Pairing of 14 active neutrons in orbits of a spherical Nilsson potential: quasi-spin bounds

Above a frozen core, the model keeps six levels (0h9/2, 2p3/2, 0i13/2, 1f5/2, 2p1/2, 1g9/2) at ε = 0, 1.3, 1.4, 2.1, 2.8, 6.1 MeV, with room for 5, 2, 7, 3, 1, 5 time-reversed pairs. Of the 14 neutrons, one in 0h9/2 and one in 1f5/2 stay unpaired (seniority 2), and their fixed energy 2.1 is left out. With p_j pairs in level j, and S₊ = Σ S_j₊ creating a pair in any state,
H = 2.6 p₂ + 2.8 p₃ + 4.2 p₄ + 5.6 p₅ + 12.2 p₆ − G S₊S₋, G = 0.15 MeV.
Bound the lowest energy E in this sector.

Bounds are rounded outwards (lower ones down, upper ones up), and the terms that go into them to the safe side. Gaps come from the printed numbers, unless stated otherwise.

Blocking leaves Ω = 4, 2, 7, 2, 1, 5 places for 6 pairs. The levels are quasi-spins 2, 1, 7/2, 1, 1/2, 5/2, with S_j₊S_j₋ = p_j(Ω_j − p_j + 1). The Fermi sea p = (4, 2, 0, 0, 0, 0) gives E ≤ 5.2 − 0.15·(4·1 + 2·1) = 4.3. The total quasi-spin is ≤ 21/2, so its Casimir gives S₊S₋ ≤ 6·16 = 96 and E ≥ 5.2 − 0.15·96 = −9.2. The state φ that attains 96 fills each level to 2/7, and has energy (2/7)·99.8 − 14.4 ≤ 14.12.

Schur complement. The state φ draws 6 of 21 places without replacement, so its energy variance is (6·15/20)·[879.24/21 − (99.8/21)²] ≤ 86.776. Orthogonal to φ the quasi-spin is ≤ 19/2, so S₊S₋ ≤ 5·15 and H ≥ 5.2 − 0.15·75 = −6.05. With φ's energy rounded down, the lower root of (14.114 − E)(−6.05 − E) = 86.776 gives E ≥ −9.70.

Pair vibrations (RPA). Close the lowest level, with four pairs and energy 0. Let b = S_j₋/√Ω_j above and S_j₊/√Ω_j below. Then b†b is at most the number of excitations and [b, b†] ≤ 1, so Bogoliubov's sum of squares for true bosons, if stable, still bounds H from below. Give the bosons the coupling 0.092, and bound the other 0.058 of G by the Casimir. The modes solve
4/z + 2/(2.6 − z) + 7/(2.8 − z) + 2/(4.2 − z) + 1/(5.6 − z) + 5/(12.2 − z) = 1/0.092.
At z = 1.377 the left side is at most 2.905 + 1.636 + 4.920 + 0.709 + 0.237 + 0.462 < 1/0.092, so this chemical potential is stable, and the root below that is ≤ 0.794. Its shift from the closed level gives the zero-point energy, and the two extra pairs count at the chemical potential, so E ≥ 0 + 2·1.377 − (0.794 − 0) − 0.058·96 ≥ −3.61.

Cauchy–Schwarz. With weights w = 0.285, 0.163, 0.368, 0.087, 0.031, 0.066 of sum 1, S₊S₋ ≤ Σ S_j₊S_j₋/w_j, so H ≥ Σ f_j(p_j) with convex f_j:
f₁ = −(0.15/0.285) p(5 − p), increments −2.11, −1.05, 0, 1.05
f₂ = 2.6 p − (0.15/0.163) p(3 − p), increments 0.76, 2.60
f₃ = 2.8 p − (0.15/0.368) p(8 − p), increments −0.05, 0.76, 1.58, 2.39, 3.21, 4.02, 4.84
f₄ = 4.2 p − (0.15/0.087) p(3 − p), increments 0.75, 4.20
f₅ = 5.6 p − (0.15/0.031) p(2 − p), increments 0.76
f₆ = 12.2 p − (0.15/0.066) p(6 − p), increments 0.84, 5.38, 9.93, 14.47, 19.02
The 6 smallest increments end at 0.76 (next: 0.76) and give p = (3, 1, 1, 1, 0, 0), so E ≥ −3.158 + 0.759 − 0.054 + 0.751 + 0 + 0 ≥ −1.71.

Barta. No off-diagonal element of H is positive, so E is at least the least local energy Hψ/ψ of any ψ > 0. With the amplitude Π x_j^p_j on each placement of the 6 pairs, Hψ/ψ = Σ 2ε_j p_j − G[6 + (Σ p_j/x_j)(Σ (Ω_j − p_j) x_j)]. For x = 1, 0.37, 0.34, 0.24, 0.19, 0.095, the five lowest of the 230 fillings p and the highest are
(4, 2, 0, 0, 0, 0): 5.2 − 0.15·(6 + 9.406·3.525) ≥ −0.68
(0, 0, 4, 2, 0, 0): 19.6 − 0.15·(6 + 20.0981·6.425) ≥ −0.67
(4, 1, 1, 0, 0, 0): 5.4 − 0.15·(6 + 9.644·3.555) ≥ −0.65
(4, 0, 2, 0, 0, 0): 5.6 − 0.15·(6 + 9.883·3.585) ≥ −0.62
(0, 0, 3, 2, 1, 0): 22.4 − 0.15·(6 + 22.421·6.575) ≥ −0.62
(3, 0, 0, 0, 0, 3): 36.6 − 0.15·(6 + 34.579·4.98) ≥ 9.86
So E ≥ −0.68.

The projected BCS state (S₁₊ + 0.32 S₂₊ + 0.3 S₃₊ + 0.18 S₄₊ + 0.13 S₅₊ + 0.053 S₆₊)⁶|blocked⟩/6! has a squared norm of about 0.900, the t⁶ coefficient of (1 + t)⁴ (1 + 0.1024 t)² (1 + 0.09 t)⁷ (1 + 0.0324 t)² (1 + 0.0169 t) (1 + 0.002809 t)⁵. It has ⟨p⟩ ≈ 3.31, 0.571, 1.80, 0.212, 0.0572, 0.0491 and, from unrounded values, Σ 2ε_j⟨p_j⟩ ≤ 8.3463 and ⟨S₊S₋⟩ ≥ 53.9484, so E ≤ 8.3463 − 0.15·53.9484 ≤ 0.255. Barta's least and greatest local energies Hψ/ψ for a converged ψ > 0 (230 components, 20 ms) give 0.236 ≤ E ≤ 0.237, with ⟨p⟩ ≈ 3.32, 0.584, 1.78, 0.214, 0.0557, 0.0491. That upper bound is a gain of 4.063 MeV on the sea, of which this projected state misses 0.44%.

The column G = 0.15 gives the gap from each lower bound above to 0.237, as a share of that gain. The other two use their own gains, and retuned, unrounded bounds.
method | G = 0.0375 | G = 0.15 | G = 0.6 | time
Casimir | 837% | 232% | 48% | <1 ms
Schur | 1550% | 245% | 28% | <1 ms
bosons | 31% | 95% | 33% | 0.1 s
Cauchy–Schwarz | 193% | 48% | 32% | 90 ms
Barta | 52% | 23% | 2.4% | 80 ms